The mixture A₂B₂C in a one-dimensional trap, with contact forces

Two bosons A of mass 6, two bosons B of mass 3 and one particle C of mass 1 move in ℝ, each with p²/2m + ½mx² (ħ = ω = 1). A pair at distance r has V = 0.25δ(r) for AA, V = δ(r) for AB, V = −0.5δ(r) for AC, V = 0.25δ(r) for BB and V = 0.5δ(r) for BC. E is the ground-state energy.

Bounds, including those on the pairs' levels, are rounded outwards (lower ones down, upper ones up). The gap and percentages come from the printed numbers.

The total mass is 12 + 6 + 1 = 19. Post's identity makes H − 1/2 a sum of pair terms ½wp² + ½kr² + V, with k = mm′/19 and w = (m + m′)²/(19mm′). For gδ(r) the lowest level is η√(wk), where 2Γ(¾ − η/2)/Γ(¼ − η/2) = −γ and γ = g/(w³k)^¼.
pair | number | k | w | √(wk) | γ | η | level ≥
AA | 1 | 36/19 | 4/19 | 0.6316 | 0.6856 | 0.7997 | 0.5050
AB | 4 | 18/19 | 9/38 | 0.47368 | 2.9856 | 1.18768 | 0.5625
AC | 2 | 6/19 | 49/114 | 0.3684 | −1.2565 | −0.6705 | −0.2471
BB | 1 | 9/19 | 4/19 | 0.3158 | 0.9696 | 0.8846 | 0.2793
BC | 2 | 3/19 | 16/57 | 0.2105 | 2.0568 | 1.0915 | 0.2297
So E ≥ 0.5 + 0.5050 + 4 × 0.5625 − 2 × 0.2471 + 0.2793 + 2 × 0.2297 = 3.4995.

The internal kinetic energy of A₂ and B₂ can be reshared, since any normalized mix of pᵢ − P/N, pⱼ − P′/N′ and two species' relative momentum is conjugate to r, with P and P′ their total momenta. A share s from N bosons of total mass M gives like pairs w = 4s/M, and n unlike pairs √w = Σ√(s(N − 1)²/Mn) + √((M + M′)²/19MM′n). A gives 0.332 (was 12/19) to AA, 0.396 (was 6/19) to AB and 0.272 (was 1/19) to AC; B gives 0.76 (was 12/19) to AB, 0.193 (was 6/19) to BB and 0.047 (was 1/19) to BC (50 ms to optimize).
pair | w, rounded down | √(wk) | γ | η | level ≥
AA | 0.332 × 1/3 ≥ 0.11066 | 0.4579 | 1.111 | 0.9208 | 0.4216
AB | [√(0.396 × 1/48) + √(0.76 × 1/24) + √(9/152)]² ≥ 0.26225 | 0.4984 | 2.766 | 1.1690 | 0.5826
AC | [√(0.272 × 1/24) + √(169/456)]² ≥ 0.51156 | 0.4019 | −1.1027 | −0.4674 | −0.1879
BB | 0.193 × 2/3 ≥ 0.12866 | 0.24687 | 1.40277 | 0.98513 | 0.2431
BC | [√(0.047 × 1/12) + √(49/228)]² ≥ 0.27685 | 0.2091 | 2.07824 | 1.0944 | 0.2288
Now E ≥ 0.5 + 0.4216 + 4 × 0.5826 − 2 × 0.1879 + 0.2431 + 2 × 0.2288 = 3.5769.

From above take exp(−½Σar²), with a = 1.6 for AA, 0.31 for AB, 0.66 for AC, 0.45 for BB and 0.0039 for BC. A pair has ⟨r²⟩ = (1/2)R and ⟨δ⟩ = 1/√(πR), where R is its resistance in a network of conductances a. Modes within A have stiffness 2 × 1.6 + 2 × 0.31 + 1 × 0.66 = 4.48 and within B have stiffness 2 × 0.31 + 2 × 0.45 + 1 × 0.0039 = 1.5239. Energies are rounded up.
pair | R | (1/4)a(1/m + 1/m′) | (1/4)kR | ⟨V⟩ | all such pairs
AA | 2/4.48 ≈ 0.4464 | 0.1334 | 0.2115 | 0.2112 | 0.5561
AB | (1/2)/4.48 + (1/2)/1.5239 + 1/1.248 ≈ 1.241 | 0.0388 | 0.2940 | 0.5065 | 3.3572
AC | (1/2)/4.48 + 1/1.32775 ≈ 0.8648 | 0.1925 | 0.0683 | −0.3033 | −0.0850
BB | 2/1.5239 ≈ 1.3124 | 0.0750 | 0.1555 | 0.1232 | 0.3537
BC | (1/2)/1.5239 + 1/0.6472 ≈ 1.873 | 0.0013 | 0.0740 | 0.2062 | 0.5630
With the centre of mass, E ≤ 5.2450.

So 3.5769 ≤ E ≤ 5.2450. The gap 1.6681 is 49% of the trial state's Σ|⟨V⟩| = 3.38, and resharing closed 4% of Post's. Gaussians of the unrounded widths overshoot the reshared levels by totals of 0.0631 for AA, 1.0829 for AB, 0.2016 for AC, 0.0601 for BB and 0.1767 for BC, leaving 0.0837 for the trial state's extra kinetic energy and rounding. Repulsion wins, as E is above the free 2.5.

Changing only AB gives:
V for AB | A's share to AB | Post | reshared | upper
−δ(r) | 0.919 | −7.143 | −5.020 | −1.584
0.5δ(r) | 0.275 | 3.148 | 3.213 | 4.154
2δ(r) | 0.509 | 3.761 | 3.876 | 7.071